An electron in a layer with image forces and a magnetic field: hypervirial bounds

In effective atomic units, H = −½ d²/dz² − 0.25/z + 0.00125z² acts in the 1D continuum region 0 < z < 10, with ψ = 0 on both walls. The 1/z term is the attraction to an image charge. A magnetic field B = 0.05 lies in the plane of the walls, and the momentum along them centres its parabola at z = 0. Use moments of the density to locate E, the second level, and its force on the wall at z = R = 10, meaning −∂E/∂R at fixed potential.

Bounds, including intermediate ones, are rounded outwards (lower ones down, upper ones up). Gaps come from the printed numbers.

With z = 10x and e = 200E, u = ψ obeys −u″ + Qu = eu, where Q = −5/x + 25x². Let ∫u² dx = 1 and w = u′(1)². For g(0) = 0, the commutator with g∂ + ∂g gives ⟨Dg⟩ = g(1)w, where Dg = ½g‴ + 2(e − Q)g′ − Q′g. So
  g = x: w = 2e + 5⟨1/x⟩ − 100⟨x²⟩
  g = x²: w = 4e⟨x⟩ + 15 − 150⟨x³⟩
  g = x³: w = 6e⟨x²⟩ + 3 + 25⟨x⟩ − 200⟨x⁴⟩
  g = x⁴: w = 8e⟨x³⟩ + 12⟨x⟩ + 35⟨x²⟩ − 250⟨x⁵⟩
  g = x⁵: w = 10e⟨x⁴⟩ + 30⟨x²⟩ + 45⟨x³⟩ − 300⟨x⁶⟩
  g = x⁶: w = 12e⟨x⁵⟩ + 60⟨x³⟩ + 55⟨x⁴⟩ − 350⟨x⁷⟩
  g = x⁷: w = 14e⟨x⁶⟩ + 105⟨x⁴⟩ + 65⟨x⁵⟩ − 400⟨x⁸⟩
  g = x⁸: w = 16e⟨x⁷⟩ + 168⟨x⁵⟩ + 75⟨x⁶⟩ − 450⟨x⁹⟩
If Dg > 0 inside and g(1) ≤ 0, the two sides have opposite signs, so no level has that e. Dg is linear in e, so checking two energies excludes all between. The windows below are placed knowing the levels, from local-energy bounds.

g = −7x² + 47x³ − 116x⁴ + 138x⁵ − 81x⁶ + 19x⁷ has g(1) = 0 and
  x·Dg = e(−28x² + 282x³ − 928x⁴ + 1380x⁵ − 972x⁶ + 266x⁷) + 36x − 217x² + 80x³ + 2400x⁴ − 11860x⁵ + 30235x⁶ − 41400x⁷ + 28350x⁸ − 7600x⁹.
At e = 8 that is 36x − 441x² + 2336x³ − 5024x⁴ − 820x⁵ + 22459x⁶ − 39272x⁷ + 28350x⁸ − 7600x⁹, which stays above 0.25x on 0 < x < 1, coming closest near x = 0.51.
At e = 14 that is 36x − 609x² + 4028x³ − 10592x⁴ + 7460x⁵ + 16627x⁶ − 37676x⁷ + 28350x⁸ − 7600x⁹, which stays above 0.06x on 0 < x < 1, coming closest near x = 0.68.
This excludes 8 ≤ e ≤ 14.

g = −19x² + 139x³ − 377x⁴ + 486x⁵ − 303x⁶ + 74x⁷ has g(1) = 0 and
  x·Dg = e(−76x² + 834x³ − 3016x⁴ + 4860x⁵ − 3636x⁶ + 1036x⁷) + 132x − 1049x² + 1385x³ + 6540x⁴ − 36695x⁵ + 99060x⁶ − 145800x⁷ + 106050x⁸ − 29600x⁹.
At e = 18 that is 132x − 2417x² + 16397x³ − 47748x⁴ + 50785x⁵ + 33612x⁶ − 127152x⁷ + 106050x⁸ − 29600x⁹, which stays above 1.2x on 0 < x < 1, coming closest near x = 0.85.
At e = 22 that is 132x − 2721x² + 19733x³ − 59812x⁴ + 70225x⁵ + 19068x⁶ − 123008x⁷ + 106050x⁸ − 29600x⁹, which stays above 0.22x on 0 < x < 1, coming closest near x = 0.59.
This excludes 18 ≤ e ≤ 22.

g = −5x² + 29x³ + 68x⁴ − 921x⁵ + 2972x⁶ − 4772x⁷ + 4207x⁸ − 1952x⁹ + 374x¹⁰ has g(1) = 0 and
  x·Dg = e(−20x² + 174x³ + 544x⁴ − 9210x⁵ + 35664x⁶ − 66808x⁷ + 67312x⁸ − 35136x⁹ + 7480x¹⁰) + 12x + 1541x² − 25250x³ + 137625x⁴ − 343400x⁵ + 379596x⁶ + 99921x⁷ − 1071480x⁸ + 1944330x⁹ − 1893150x¹⁰ + 976000x¹¹ − 205700x¹².
At e = 46 that is 12x + 621x² − 17246x³ + 162649x⁴ − 767060x⁵ + 2020140x⁶ − 2973247x⁷ + 2024872x⁸ + 328074x⁹ − 1549070x¹⁰ + 976000x¹¹ − 205700x¹², which stays above 0.42x on 0 < x < 1, coming closest near x = 0.69.
At e = 48 that is 12x + 581x² − 16898x³ + 163737x⁴ − 785480x⁵ + 2091468x⁶ − 3106863x⁷ + 2159496x⁸ + 257802x⁹ − 1534110x¹⁰ + 976000x¹¹ − 205700x¹², which stays above 0.2x on 0 < x < 1, coming closest near x = 0.45.
This excludes 46 ≤ e ≤ 48.

Local-energy bounds show that the second level is the only one between e = 22 and 46, with the next Δ ≈ 47.7 higher. For each degree of g, linear programs extend chains of excluded windows inwards from those two values until the steps become small, each aimed part of the way to the known level and checked exactly. On what is left, any g with g(1) = 1 puts w between the extremes of Dg.
degree | new windows | e ≥ | e ≤ | gap/Δ | w ≥ | w ≤ | seconds
4 | 0 | 22 | 46 | 0.50 | – | – | 0.04
6 | 0 | 22 | 46 | 0.50 | – | – | 0.06
8 | 4 | 28 | 46 | 0.38 | 39 | 76 | 0.2
10 | 9 | 29.9 | 38.4 | 0.18 | 42 | 60 | 0.3
12 | 16 | 31.1 | 33.7 | 0.055 | 44.7 | 49.9 | 0.5
14 | 19 | 31.51 | 32.50 | 0.021 | 45.4 | 47.5 | 0.8
16 | 9 | 31.59 | 32.27 | 0.014 | 45.6 | 47.0 | 0.5
The best of these give 0.1579 ≤ E ≤ 0.1614, and the force w/(2R³) = w/2000 lies between 0.02280 and 0.02350.

The eigenfunction has e ≈ 31.79, ⟨1/x⟩ ≈ 3.232, ⟨x⟩ ≈ 0.5224 and ⟨x²⟩ ≈ 0.3373 (uncertified), so the first relation reads w ≈ 63.58 + 16.16 − 33.73 ≈ 46.0.